The head of the 2 ← 0 band of ¹³⁰Te¹H⁻

For the ¹Σ⁺ state of ¹³⁰Te¹H⁻, let ρ = r/(1.673 Å) > 0 be the scaled bond length and z = 1 − 1/ρ. At rotational quantum number J, in cm⁻¹,

H_J = 6.022(−d²/dρ² + J(J + 1)/ρ²) + V, V = 177300z² − 100000z³ − 206000z⁴ − 160000z⁵ + 1200000z⁶.

The constant B = 6.022 belongs to the reduced mass 1.0001 u. V was fitted to CCSD(T)/def2-TZVPPD energies from 1.36 to 2.32 Å (rms error 10 cm⁻¹ about its unrounded minimum) and made to keep a single well outside that range; the rounded numbers define H_J.

Its eigenvalues are E(v, J), v = 0, 1, …. The R branch has lines R(J) = E(2, J + 1) − E(0, J). Find a J at which they stop rising and turn back, and prove it. All claims are about this model, not about experiment.

Bounds, including derived ones, are rounded outwards (lower ones down, upper ones up). Widths come from the rounded bounds, not all of which are printed.

An uncertified grid solution has rotational constants B₀ = 5.9383 and B₂ = 5.5968. With m = J + 1 the lines are then near 3884.85 + 11.5351m − 0.3415m², highest at J ≈ 15.9. The centrifugal term −4Dm³, with D = 6.022²/177300 = 0.000205, moves this to 15.0, and the grid's own lines peak at J = 15. A proof needs opposite signs for

R(15) − R(14) = E(2, 16) − E(2, 15) − E(0, 15) + E(0, 14),
R(16) − R(15) = E(2, 17) − E(2, 16) − E(0, 16) + E(0, 15).

Upper bounds alone decide neither. Sharp lower bounds up to v = 2 need a rough one on v = 3. Sturm's theorem gives V ≥ 124400z² on z < 1. This Kratzer potential has the exact levels 124400·(1 − g/n²), with g = 124400/6.022 = 20657.5888 and n = v + ½ + √(g + (J + ½)²). Hence E(3, 14) ≥ 7010 (n = 147.957048), E(3, 15) ≥ 7175 (n = 148.060848), E(3, 16) ≥ 7350 (n = 148.171486) and E(3, 17) ≥ 7535 (n = 148.288946).

At J = 16, the 3 functions ρ^(165.8 + k) exp(−160ρ), k = 0, 1, 2, have Ritz values θ = 2622.92, 4561.30, 6417.83, rounded up. The residuals (H − θᵢ)φᵢ of the Ritz vectors have the Gram matrix

G ≈ [2131.9, −1136.3, 934.53; −1136.3, 8696.6, −4023.6; 934.53, −4023.6, 19413].

The distances to 7350 are d = 4727.1, 2788.7, 932.17. Lehmann's lower bounds are the eigenvalues of the matrix form of Temple's formula,

θᵢδᵢⱼ − Gᵢⱼ/√(dᵢdⱼ) ≈ [2622.46, 0.31, −0.45; 0.31, 4558.18, 2.50; −0.45, 2.50, 6397.00],

namely E(0, 16) ≥ 2622.46, E(1, 16) ≥ 4558.17 and E(2, 16) ≥ 6397.00.

The table's first two rows take their upper bounds from ρ^165.8 to ρ^167.8, times exp(−160ρ), and each later row adds one power at either end. Widths of enclosures are relative to 2B = 12.044, the spacing of lines near the band's origin. Bounds that are not printed are kept to 6 decimals. Lehmann's times leave out optimizing the Kratzer potential and the exponents.

lower bounds | width of E(0, 16) | width of E(2, 16) | R(15) − R(14) | R(16) − R(15) | time
Kratzer | 1330% | 5510% | [−824, 827] | [−822, 825] | 100 ms
Lehmann, 3 functions | 3.8% | 173% | [−22, 22] | [−24, 22] | 20 ms
Lehmann, 5 functions | 0.0027% | 154% | [−19, 20] | [−19, 19] | 30 ms
Lehmann, 7 functions | 0.00025% | 0.17% | [0.305, 0.345] | [−0.470, −0.420] | 30 ms
Lehmann, 9 functions | 1.7×10⁻⁵% | 0.095% | [0.314, 0.337] | [−0.456, −0.430] | 40 ms
Lehmann, 11 functions | 8.3×10⁻⁶% | 0.00081% | [0.32561, 0.32586] | [−0.44265, −0.44247] | 50 ms

Both signs are first decided with 7 functions. The last row gives

J | E(0, J) | E(2, J + 1) | R(J)
14 | [2260.491626, 2260.491627] | [6238.65779, 6238.65793] | [3978.166163, 3978.166304]
15 | [2435.888455, 2435.888456] | [6414.380374, 6414.380472] | [3978.491918, 3978.492017]
16 | [2622.574003, 2622.574004] | [6600.623374, 6600.623446] | [3978.049370, 3978.049443]

So the R branch of ¹³⁰Te¹H⁻ turns back at J = 15, about 93.6 cm⁻¹ above the band's origin. The rigid estimate 15.9 is 1 line too late, and the corrected one, 15.0, names the right line.

Gaps and ratios use the printed bounds unless stated. Intermediate decimals and uncertified values are each rounded from full precision, but the formula for the lines and both estimates of J use the printed constants.